Weighted Anderson clusters for the spin-(½, ½, 2) Heisenberg triangular tube

Each cell n ∈ ℤ has spins aₙ, bₙ and cₙ of lengths ½, ½ and 2 (ħ = 1), and

H = Σₙ [aₙ·aₙ₊₁ + bₙ·bₙ₊₁ + cₙ·cₙ₊₁ + 0.75 (aₙ·bₙ + bₙ·cₙ + aₙ·cₙ)].

Bound the ground-state energy per cell, e, by sharing each coupling among its copies in a finite cluster, equally and then optimally.

Gaps come from the printed, rounded bounds.

If the translates of K add up to H, then e is at least K's lowest level. All bounds are verified and rounded outwards. On the consecutive sites a₁, b₁, c₁, a₂, b₂, c₂ (written a₁…c₂), equal shares give

K = a₁·a₂ + b₁·b₂ + c₁·c₂ + (3/8) (a₁·b₁ + a₂·b₂ + b₁·c₁ + b₂·c₂ + a₁·c₁ + a₂·c₂).

The lowest sectors of K begin at −8.2271 for total spin 0 (6 multiplets), −7.503 for 1 (14), −6.239 for 2 (16) and −4.414 for 3 (15). So e ≥ −8.228.

On c₁…c₃, equal shares give

K = a₂·a₃ + b₂·b₃ + (1/2) (c₁·c₂ + c₂·c₃) + (3/8) (a₂·b₂ + a₃·b₃ + b₂·c₂ + b₃·c₃ + a₂·c₂ + a₃·c₃).

The lowest sectors of K begin at −5.265 for total spin 0 (16 multiplets), −6.326 for 1 (45), −7.3503 for 2 (62) and −6.203 for 3 (61). So e ≥ −7.351.

The lowest multiplet has ⟨c₁·c₂⟩ = −4.91 and ⟨c₂·c₃⟩ = −4.84; ⟨b₂·c₂⟩ = −0.93 and ⟨b₃·c₃⟩ = −1.03; ⟨a₂·c₂⟩ = −0.93 and ⟨a₃·c₃⟩ = −1.03. To first order, moving part of a positive coupling to a copy with a higher mean raises the level. Optimizing and rounding gives

K = a₂·a₃ + b₂·b₃ + 0.5 c₁·c₂ + 0.5 c₂·c₃ + 0.375 a₂·b₂ + 0.375 a₃·b₃ + 0.6 b₂·c₂ + 0.15 b₃·c₃ + 0.6 a₂·c₂ + 0.15 a₃·c₃.

The lowest sectors of K begin at −6.296 for total spin 1, −7.327 for 2, −6.570 for 3 and −5.442 for 4. So e ≥ −7.327.

Matrix-product states of bond dimension χ give e ≤ −6.463 (χ = 2), −6.617 (χ = 4), −6.750 (χ = 8), −6.797 (χ = 16), −6.813 (χ = 32) and −6.816 (χ = 48). For 7 of the 13 clusters tried, picked by their results, the table has the lower bound with equal shares, that level's total spin, and the bound with optimized shares. A gap is the distance to −6.816 as a fraction of |e| ≈ 6.816.

cluster | spins | states | equal shares | total spin | gap | optimized | gap | time
a₁…c₂ | 6 | 400 | −8.228 | 0 | 21% | −8.228 | 21% | 0.02 s
c₁…c₃ | 7 | 2000 | −7.351 | 2 | 7.8% | −7.327 | 7.5% | 0.1 s
a₁…b₃ | 8 | 1600 | −7.931 | 0 | 16% | −7.804 | 14% | 0.1 s
b₁…c₃ | 8 | 4000 | −7.322 | 3/2 | 7.4% | −7.231 | 6.1% | 0.4 s
c₁…a₄ | 8 | 4000 | −7.246 | 5/2 | 6.3% | −7.227 | 6.0% | 0.2 s
c₁…b₄ | 9 | 8000 | −7.144 | 2 | 4.8% | −7.103 | 4.2% | 0.3 s
b₁…b₄ | 10 | 16000 | −7.219 | 3/2 | 5.9% | −7.100 | 4.2% | 1 s

So −7.100 ≤ e ≤ −6.816. The lower bound comes from the row b₁…b₄, whose shares are listed below. On c₁…a₄ optimizing gains 0.019. With the rest kept equal, reweighting aₙ·aₙ₊₁ and cₙ·cₙ₊₁ alone recovers 10% of the unrounded gain; aₙ·bₙ, bₙ·cₙ and aₙ·cₙ alone, 89% (separate gains need not add up).

On b₁…b₄, the rounded shares below, listed from left to right, prove e ≥ −7.100. At the optimum, some state of the lowest level gives all copies of a term one mean. The means are uncertified.

term | copies' means at equal shares | new shares | common mean at the optimum | trial state
aₙ·aₙ₊₁ | −0.40, −0.18 | 0.54, 0.46 | −0.391 | −0.360
bₙ·bₙ₊₁ | −0.37, −0.41, −0.02 | 0.14, 0.51, 0.35 | −0.379 | −0.360
cₙ·cₙ₊₁ | −4.89, −4.82 | 0.48, 0.52 | −4.815 | −4.568
aₙ·bₙ | 0.19, 0.18, −0.70 | 1.04, −0.47, 0.18 | 0.193 | 0.203
bₙ·cₙ | −1.29, −0.97, −1.19 | 0, 0.54, 0.21 | −1.111 | −1.120
aₙ·cₙ | −1.09, −1.20 | 0.48, 0.27 | −1.101 | −1.120

With coupling J on aₙ·bₙ, bₙ·cₙ and aₙ·cₙ, the cluster c₁…c₃ has these rounded best shares. The upper bounds use χ ≤ 16.

J | equal-share bound | shares of cₙ·cₙ₊₁ | aₙ·bₙ | bₙ·cₙ | aₙ·cₙ | e ≥ | e ≤
0.375 | −6.762 | 0.5, 0.5 | 0.1875, 0.1875 | 0.3, 0.075 | 0.3, 0.075 | −6.751 | −6.089
1.125 | −8.099 | 0.5, 0.5 | 0.5625, 0.5625 | 0.9, 0.225 | 0.9, 0.225 | −8.068 | −7.603
1.5 | −8.934 | 0.5, 0.5 | 0.75, 0.75 | 1.1, 0.4 | 1.1, 0.4 | −8.899 | −8.467
2.25 | −10.741 | 0.5, 0.5 | 1.125, 1.125 | 1.75, 0.5 | 1.75, 0.5 | −10.706 | −10.299